Free energy of a spin-1/2 Heisenberg cluster of seven sites

Quantum spins a, b, c, d, e, f, g of size 1/2 have H = ΣJ S·S′ = 2 (a·b + b·c + c·d + e·f) + a·e + a·f + c·f + d·e + d·f + e·g. With ħ and Boltzmann's constant 1, bound F = −T ln Z at T = 1.

Bounds are rounded outwards (lower ones down, upper ones up), and the gaps between them come from the printed numbers.

There are 2⁷ = 128 states. With X = S(S + 1) = 3/4, the means mₙ of Hⁿ over them are m₁ = 0, m₂ = ΣJ²XX′/3 = (4×4×(3/4)² + 6×(3/4)²)/3 = 33/8 and, with three triangles, aef, cdf and def, m₃ = (2/3)ΣΠ(JX) − ΣJ³XX′/6 = (2/3)(3×27/32) − (171/8)/6 = −15/8. Exact integer traces give the next ones as 663/16, −795/16, 9063/16, −306579/256.

Adding angular momenta, 2 b·(a + c) ≥ −2, e·(a + d + g) ≥ −5/4, f·(a + c + d) ≥ −5/4, 2 c·d ≥ −3/2 and 2 e·f ≥ −3/2, so H ≥ −15/2. Parallel spins give the ceiling 7/2.

Z/128 is the mean over the spectrum of φ(x) = exp(−x), whose derivatives alternate in sign. A Gauss, Radau or Lobatto rule replaces the spectrum by a few weighted nodes with the same first K moments. It fixes none, one or both of those two ends as nodes, and the others are the roots of an orthogonal polynomial. By Hermite's remainder it overestimates Z if it has a node at −15/2, and otherwise underestimates it.
K = 2: Radau gives (11/161) φ(−15/2) + (150/161) φ(11/20) ≈ 123.5 + 0.5, so F ≥ −9.673.
   Radau gives (98/131) φ(−33/28) + (33/131) φ(7/2) ≈ 2.431 + 0.008, so F ≤ −5.743.
K = 3: Lobatto gives 0.024079 φ(−15/2) + 0.7775 φ(−39/59) + 0.1984 φ(7/2) ≈ 43.536 + 1.506 + 0.006, so F ≥ −8.660.
   Gauss, from the roots of 88x² + 40x − 363, gives 0.4444 φ(−2.271) + 0.5556 φ(1.816) ≈ 4.306 + 0.090, so F ≤ −6.332.
K = 4: Radau, from the roots of 5716x² − 2430x − 20813, gives 0.008671 φ(−15/2) + 0.53360 φ(−1.7074) + 0.4577 φ(2.133) ≈ 15.678 + 2.943 + 0.054, so F ≥ −7.780.
   Radau, from the roots of 3420x² + 8594x − 5811, gives 0.2550 φ(−3.067) + 0.6196 φ(0.5540) + 0.1254 φ(7/2) ≈ 5.477 + 0.356 + 0.004, so F ≤ −6.616.
K = 5: Lobatto, from the roots of 162812x² + 292360x − 353821, gives 0.002908 φ(−15/2) + 0.3196 φ(−2.624) + 0.5654 φ(0.8282) + 0.1121 φ(7/2) ≈ 5.258 + 4.408 + 0.247 + 0.003, so F ≥ −7.147.
   Gauss, from the roots of x³ + 0.98084x² − 9.5996x − 2.1709, gives 0.168625 φ(−3.52764) + 0.5707 φ(−0.2222) + 0.26063 φ(2.769) ≈ 5.741 + 0.713 + 0.016, so F ≤ −6.719.
K = 6: Radau, from the roots of x³ + 0.1176x² − 9.233x + 0.9722, gives 0.0012104 φ(−15/2) + 0.21950 φ(−3.1483) + 0.56015 φ(0.1056) + 0.21914 φ(2.925) ≈ 2.188 + 5.114 + 0.504 + 0.012, so F ≥ −6.909.
   Radau, from the roots of x³ + 3.6539x² − 2.8825x − 6.7128, gives 0.10300 φ(−3.9535) + 0.4156 φ(−1.162) + 0.3898 φ(1.461) + 0.09155 φ(7/2) ≈ 5.368 + 1.328 + 0.090 + 0.003, so F ≤ −6.767.

Twenty traces took <0.01 s. Gaps are relative to −T ln 128 − F, which is 1.94 at the last row's midpoint, and K = 11 is skipped.
K | F ≥ | F ≤ | gap
6 | −6.909 | −6.767 | 7.3%
7 | −6.817 | −6.781 | 1.9%
8 | −6.7965 | −6.7869 | 0.49%
9 | −6.7898 | −6.7879 | 0.098%
10 | −6.78853 | −6.78821 | 0.016%
12 | −6.7882689 | −6.7882617 | 0.00037%
13 | −6.78826324 | −6.78826245 | 4.1×10⁻⁵%
For the lower bound at K = 6, the bond-by-bond floor −21/2 gives −7.226, and the floor −4.94 from a certified diagonalization gives −6.806.

The susceptibility has χT = tr M²e^(−H/T)/Z, with M = ΣSᶻ. The same rules bound that trace, on the spectrum weighted by M², and it is divided by the opposite bound on Z. The mean of M² over all states is ΣX/3 = 7/4, that of M²H is (2/9)ΣJXX′ = 7/4, and higher powers of H give 267/32, 515/32, 5191/64, 21439/128. With K = 12:
T | F ≥ | F ≤ | χT ≥ | χT ≤
4 | −19.937 | −19.936 | 1.352 | 1.353
2 | −10.755 | −10.754 | 1.045 | 1.046
1 | −6.789 | −6.788 | 0.674 | 0.675
1/2 | −5.445 | −5.440 | 0.37 | 0.39
1/4 | −5.57 | −5.10 | 0.03 | 4.96